Three qubits on a chain with antisymmetric exchange, and two modes with transverse and rotating-wave coupling

With Pauli matrices X, Y, Z and untruncated oscillators a and b, in units of a's quantum,
H = 0.5(Z₁ + Z₂ + Z₃) + 0.5(X₁Z₂ − Z₁X₂ + X₂Z₃ − Z₂X₃) + a†a + b†b + 0.3(X₁ − X₂ + X₃)(a + a†) + [(0.5X₂ − 0.5iY₂)b† + h.c.].
Bound the ground energy E from below, by sums of squares and by constraints on the ground state's moments.

Bounds are rounded outwards (lower ones down, upper ones up). Gaps and percentages come from the printed numbers, unless stated otherwise.

H is real. A Ritz state with up to 8 quanta gives E ≤ −2.08884739, which is S ≈ 0.0568 below the uncoupled level at −2.032. Dropping the squares A†A with A = 0.3(X₁ − X₂ + X₃) + a and A†A with A = 0.5X₂ − 0.5iY₂ + b leaves −0.77 + 0.5(Z₁ + Z₃) + 0.18(X₁X₂ − X₁X₃ + X₂X₃) + 0.5(X₁Z₂ − Z₁X₂ + X₂Z₃ − Z₂X₃), so E ≥ −2.4598, a gap of 6.5 S.

Any other squares A†A may be dropped too, if what remains acts on the qubits alone. Letting A combine a, a†, b, b† and qubit operators of the same symmetry gives −2.1195, closing 92% of that gap. Further terms in A, the best pair first, with the runners-up in brackets:
Z₂b and Z₂b†: −2.0925, 99% closed (in their place, the pair with Z₁Z₂b would reach about −2.0973 and that with Z₂Z₃b −2.0973).
Z₁Z₃b and Z₁Z₃b†: −2.0903, 99.6% closed (in their place, the pair with Z₁Z₂Z₃a would reach about −2.0903 and that with X₁X₃a −2.0904).

Allowing every A that is linear in the oscillators is the same as minimizing ⟨H⟩ over moments of degree 2 with all ⟨A†A⟩ ≥ 0, and gives −2.0888496. An eigenstate also has ⟨[H, O]⟩ = 0, which that optimum violates. For example, with shares from unrounded bounds:
[H, X₁X₃a²] = −0.6(X₁a + X₃a) + 0.6X₁X₂X₃a − 2X₁X₃a² + i(X₁Y₃a² + Y₁X₃a²) + i(X₁X₂Y₃a² − Y₁X₂X₃a²) has the mean −2.3e-4. Imposed alone, it closes under 1% of what is left.
A ground state has ⟨O†[H, O]⟩ ≥ 0 as well, since O cannot lower its energy. The cases that limit the fourth moments are
O = a²: ⟨0.6(X₁a†²a − X₂a†²a + X₃a†²a) + 2a†²a²⟩ ≤ 0.
O = ab: ⟨0.5X₂a†b†a − 0.5iY₂a†b†a + 0.3(X₁a†b†b − X₂a†b†b + X₃a†b†b) + 2a†b†ab⟩ ≤ 0.
O = b²: ⟨X₂b†²b − iY₂b†²b + 2b†²b²⟩ ≤ 0.

In the table O runs over the products whose commutator fits the degree, and ⟨Oᵢ†[H, Oⱼ]⟩ is a positive matrix. A row keeps the bound from a subset of its constraints if that came out higher.
constraints | moments | lower bound | gap/S | time
degree 2: squares | 491 | −2.0888496 | 3.9e-5 | 0.2 s
and [H, O] | 491 | −2.08884827 | 1.5e-5 | 0.3 s
and O†[H, O] | 491 | −2.08884827 | 1.5e-5 | 1 s
degree 4: squares alone | 2263 | −2.0888496 | 3.9e-5 | 10 s
and O†[H, O] for O = a², ab, b² | 2263 | −2.08884790 | 9.0e-6 | 20 s
and [H, O] | 2263 | −2.08884766 | 4.8e-6 | 20 s
and O†[H, O] | 2263 | −2.08884766* | 4.8e-6 | 300 s
*Proved, but the solver was too inaccurate to tell whether these constraints give more.
Squares of degree 4 alone gain nothing, as their quartic terms cannot cancel. The solver's residuals are bounded with the ground state's ‖aᵏψ‖ ≤ 0.9ᵏ and ‖bᵏψ‖ ≤ 1, which follow from taking those powers for O. Maximizing ⟨H⟩ under the last row's constraints gives E ≤ −2.0859 with no trial state.

With ⟨H⟩ held below the Ritz bound, the sixth row encloses these moments of the equal mixture of ground states:
moment | first row's optimum (uncertified) | proved
⟨Z₁⟩ | −0.551 | [−0.5507, −0.5505]
⟨Z₂⟩ | −0.859 | [−0.8586, −0.8585]
⟨Z₃⟩ | −0.551 | [−0.5507, −0.5505]
⟨X₁Z₂⟩ | −0.716 | [−0.7157, −0.7155]
⟨Z₁X₂⟩ | 0.294 | [0.2940, 0.2942]
⟨X₂Z₃⟩ | −0.294 | [−0.2942, −0.2940]
⟨Z₂X₃⟩ | 0.716 | [0.7155, 0.7157]
⟨X₁a⟩ | −0.035 | [−0.0355, −0.0354]
⟨X₂a⟩ | 0.038 | [0.0381, 0.0382]